Choosing moments to bound the energy of a C₁₂H₁₂ hydrocarbon with one square in the Hubbard model

The molecule is C₁₂H₁₂, with the SMILES C=CC(=C)C(=C)C(=C)C1=CC=C1. Its 12 carbons, numbered in that order, have one π orbital each, and the 12 bonds are 1–2–3–4, 5–6, 7–8, 9–10–11–12, 3–5, 5–7, 7–9 and 9–12. The Hamiltonian is H = −t Σ hᵢⱼ + U Σ nᵢ↑nᵢ↓, where hᵢⱼ = Σσ (c†ᵢσ cⱼσ + h.c.) hops along a bond. Here t = 1 and U = 8, so energies are in units of t.

E₀ is the lowest energy of this finite lattice model with 12 π electrons. Which of 12 families of constraints raise a lower bound on it most cheaply?

Bounds are rounded outwards (lower ones down, upper ones up). Unless stated otherwise, gaps and percentages come from the printed numbers.

The Hückel levels are ±2.3263, ±1.9602, ±1.3665, ±0.7972, ±0.4931 and 0 (twice), so 12 free electrons leave an open shell, with two in the two orbitals at 0, at a total of −13.89. With the interaction, the best determinant found, which breaks spin symmetry with |n↑ − n↓| up to 0.97, gives E₀ ≤ −2.9228, and a Lanczos vector of spin 0 over 853,776 determinants gives E₀ ≤ −3.8937. Their difference, 0.9709, serves as the correlation energy.

A ground state makes the matrix ⟨A†B⟩ positive semidefinite for A, B in any list of operators, and has ⟨A†(Σnᵢ − 12)⟩ = 0, so the least ⟨H⟩ under these conditions is a lower bound. The first list has 1, cᵢσ, nᵢ, nᵢ↑nᵢ↓, cᵢ↑cᵢ↓, the spins Sᵢ and their adjoints. Averaging over spin rotations, particle–hole conjugation and the symmetry (10↔12) leaves 265 unknown moments, and the bound is −13.8866, which up to rounding is no better than dropping the interaction. No state has the optimal moments found. They make atom 3 empty, single and double with probabilities p₀ = 0.000, p₁ = 1.000 and p₂ = 0.000, for which Cauchy–Schwarz limits √(⟨h₂₃⟩² + ⟨h₃₄⟩² + ⟨h₃₅⟩²) to √(8p₁)(√p₀ + √p₂) = 0.00, yet they have √(0.825² + 1.649² + 0.758²) = 1.99.

At atom 3 the equations of motion are
  [c₃↑, H] = −c₂↑ − c₄↑ − c₅↑ + 8n₃↓c₃↑,
  [n₃↓c₃↑, H] = 8n₃↓c₃↑ − (n₃↓c₂↑ − S⁻₃c₂↓ + c†₂↓c₃↑c₃↓) − (n₃↓c₄↑ − S⁻₃c₄↓ + c†₄↓c₃↑c₃↓) − (n₃↓c₅↑ − S⁻₃c₅↓ + c†₅↓c₃↑c₃↓).
They suggest some of these 12 candidates, each taken together with adjoints, spin-rotated images and i ↔ j:
- Hubbard operators: nᵢ↓cᵢ↑ on the 12 atoms
- singlet pairs: cᵢ↑cⱼ↓ − cᵢ↓cⱼ↑ on the 12 bonds
- triplet pairs: cᵢ↑cⱼ↑ on the 12 bonds
- spin-dressed electrons: Sᶻᵢcⱼ↑ + S⁻ᵢcⱼ↓ on the 12 bonds
- charge-dressed electrons: nᵢcⱼ↑ on the 12 bonds
- pair-dressed holes: c†ⱼ↓cᵢ↑cᵢ↓ on the 12 bonds
- spin-3/2 operators: S⁺ᵢcⱼ↓ on the 12 bonds
- distant hops: c†ᵢσ cₖσ′ on the 14 pairs i, k two bonds apart
- distant pairs: cᵢσ cₖσ′ on the 14 pairs i, k two bonds apart
- three-site operators: the spin-½ parts of c†cc, one factor per atom, on the 16 connected triples
- two-site density matrices: ρ ⪰ 0 on the 12 bonds
- stationarity conditions: ⟨[H, A†B]⟩ = 0, true of any eigenstate, for A and B of the form cᵢ↑ or nᵢ↓cᵢ↑

Each round tries every candidate left. The table gives the share of the remaining gap that it closes, and in brackets the moments that it adds. Of those that close at least 2% and a third of the round's largest share, the best per added moment is kept. A row ends when its family is kept, and too large means over 3500 moments. We stop after six rounds. Figures for sets whose bounds aren't printed use unrounded values.

candidate | round 1 | round 2 | round 3 | round 4 | round 5 | round 6
Hubbard operators | 89% (81) | 78% (71)
singlet pairs | 68% (48) | 46% (48) | 0% (48) | 0% (48) | 0% (48) | 2% (10)
triplet pairs | 0% (48) | 0% (48) | 0% (48) | 0% (48) | 0% (48) | 0% (10)
spin-dressed electrons | 0% (184) | 40% (174) | 62% (266)
charge-dressed electrons | 79% (184) | 62% (174) | 19% (266) | 4% (402) | 6% (402) | too large
pair-dressed holes | 61% (162) | 27% (162) | 6% (254) | 3% (416) | 5% (416) | too large
spin-3/2 operators | 0% (118) | 21% (108) | 0% (108) | 58% (68)
distant hops | 0% (514) | 22% (514) | 0% (489) | 55% (449) | 5% (449) | 0.4% (304)
distant pairs | 0% (291) | 16% (291) | 0% (266) | 52% (266) | 2% (266) | 0.4% (170)
three-site operators | 0% (1432) | 28% (1432) | 13% (1746) | 73% (2306) | 36% (2291)
two-site density matrices | 49% (10)
stationarity conditions | 0% (110) | 0% (110) | 0.3% (79) | 1% (79) | 1% (79) | 12% (65)

round | added | moments | largest block | seconds for the kept set | E₀ ≥ | gap/correlation energy
1 | two-site density matrices | 275 | 12 | 0.2 | −8.9921 | 525%
2 | Hubbard operators | 346 | 22 | 0.2 | −5.0069 | 115%
3 | spin-dressed electrons | 612 | 42 | 0.5 | −4.3140 | 43%
4 | spin-3/2 operators | 680 | 42 | 0.7 | −4.0711 | 18%
5 | three-site operators | 2971 | 120 | 16 | −4.0072 | 12%
6 | stationarity conditions | 3036 | 120 | 18 | −3.9941 | 10%

The spin-dressed electrons work together with the two-site density matrices: they raise the bound by under 0.001 in round 1, but by 2.048 in round 2. Once the spin-3/2 operators are in, the gain from three-site operators falls from 0.306 to 0.0639. Leaving one family out of the final set multiplies its gap by 1.00 (two-site density matrices), 21 (Hubbard operators), 9.1 (spin-dressed electrons), 1.00 (spin-3/2 operators), 1.74 (three-site operators) and 1.13 (stationarity conditions).

Here are some uncertified moments of the optima found, beside the symmetry-averaged trial state's. Some spin correlations are left out.

moment | round 1 | round 2 | round 6 | trial state
⟨n₁↑n₁↓⟩ | 0.044 | 0.024 | 0.025 | 0.025
⟨n₂↑n₂↓⟩ | 0.044 | 0.042 | 0.037 | 0.037
⟨n₃↑n₃↓⟩ | 0.044 | 0.056 | 0.048 | 0.047
⟨n₄↑n₄↓⟩ | 0.044 | 0.021 | 0.024 | 0.025
⟨n₅↑n₅↓⟩ | 0.044 | 0.054 | 0.050 | 0.047
⟨h₁₂⟩ | 1.129 | 0.833 | 0.825 | 0.840
⟨h₂₃⟩ | 1.129 | 0.704 | 0.459 | 0.431
⟨h₃₄⟩ | 1.129 | 0.777 | 0.767 | 0.793
⟨h₃₅⟩ | 1.129 | 0.661 | 0.490 | 0.419
⟨h₅₆⟩ | 1.129 | 0.782 | 0.756 | 0.797
⟨S₁·S₂⟩ | – | – | −0.626 | −0.640
⟨S₂·S₃⟩ | – | – | −0.230 | −0.198
⟨S₃·S₄⟩ | – | – | −0.556 | −0.580
⟨S₃·S₅⟩ | – | – | −0.233 | −0.181

The mean occupations per one-electron orbital, each rounded on its own, are:

level | round 1 | round 2 | round 6 | trial state
−2.3263 | 1.966 | 1.758 | 1.628 | 1.607
−1.9602 | 1.925 | 1.700 | 1.581 | 1.566
−1.3665 | 1.944 | 1.564 | 1.490 | 1.479
−0.7972 | 1.856 | 1.370 | 1.371 | 1.375
−0.4931 | 1.768 | 1.239 | 1.273 | 1.296
0.0000 | 1.000 | 1.000 | 1.000 | 1.000
0.4931 | 0.232 | 0.761 | 0.727 | 0.704
0.7972 | 0.144 | 0.630 | 0.629 | 0.625
1.3665 | 0.056 | 0.436 | 0.510 | 0.521
1.9602 | 0.075 | 0.300 | 0.419 | 0.434
2.3263 | 0.033 | 0.242 | 0.372 | 0.393

With the multipliers checked in interval arithmetic, the families kept give −3.9941 ≤ E₀ ≤ −3.8937. For other values of U, here is the bracket with the first list and Hubbard operators, and the share of it that one more family closes. Families that would need 1800 moments or more in the original model are left out.

U | 1 | 2 | 4 | 16
E₀ ≤ | −11.369 | −9.366 | −6.596 | −2.061
E₀ ≥ | −11.687 | −10.002 | −7.640 | −2.836
singlet pairs | 0% | 0% | 0% | 0%
triplet pairs | 0% | 0% | 0% | 0%
spin-dressed electrons | 69% | 67% | 63% | 64%
charge-dressed electrons | 10% | 12% | 15% | 17%
pair-dressed holes | 7% | 7% | 6% | 2%
spin-3/2 operators | 0% | 0% | 0% | 0%
distant hops | 0% | 0% | 0% | 0%
distant pairs | 0% | 0% | 0% | 0%
two-site density matrices | 0% | 0% | 0% | 0%
stationarity conditions | 0% | 0% | 0% | 0%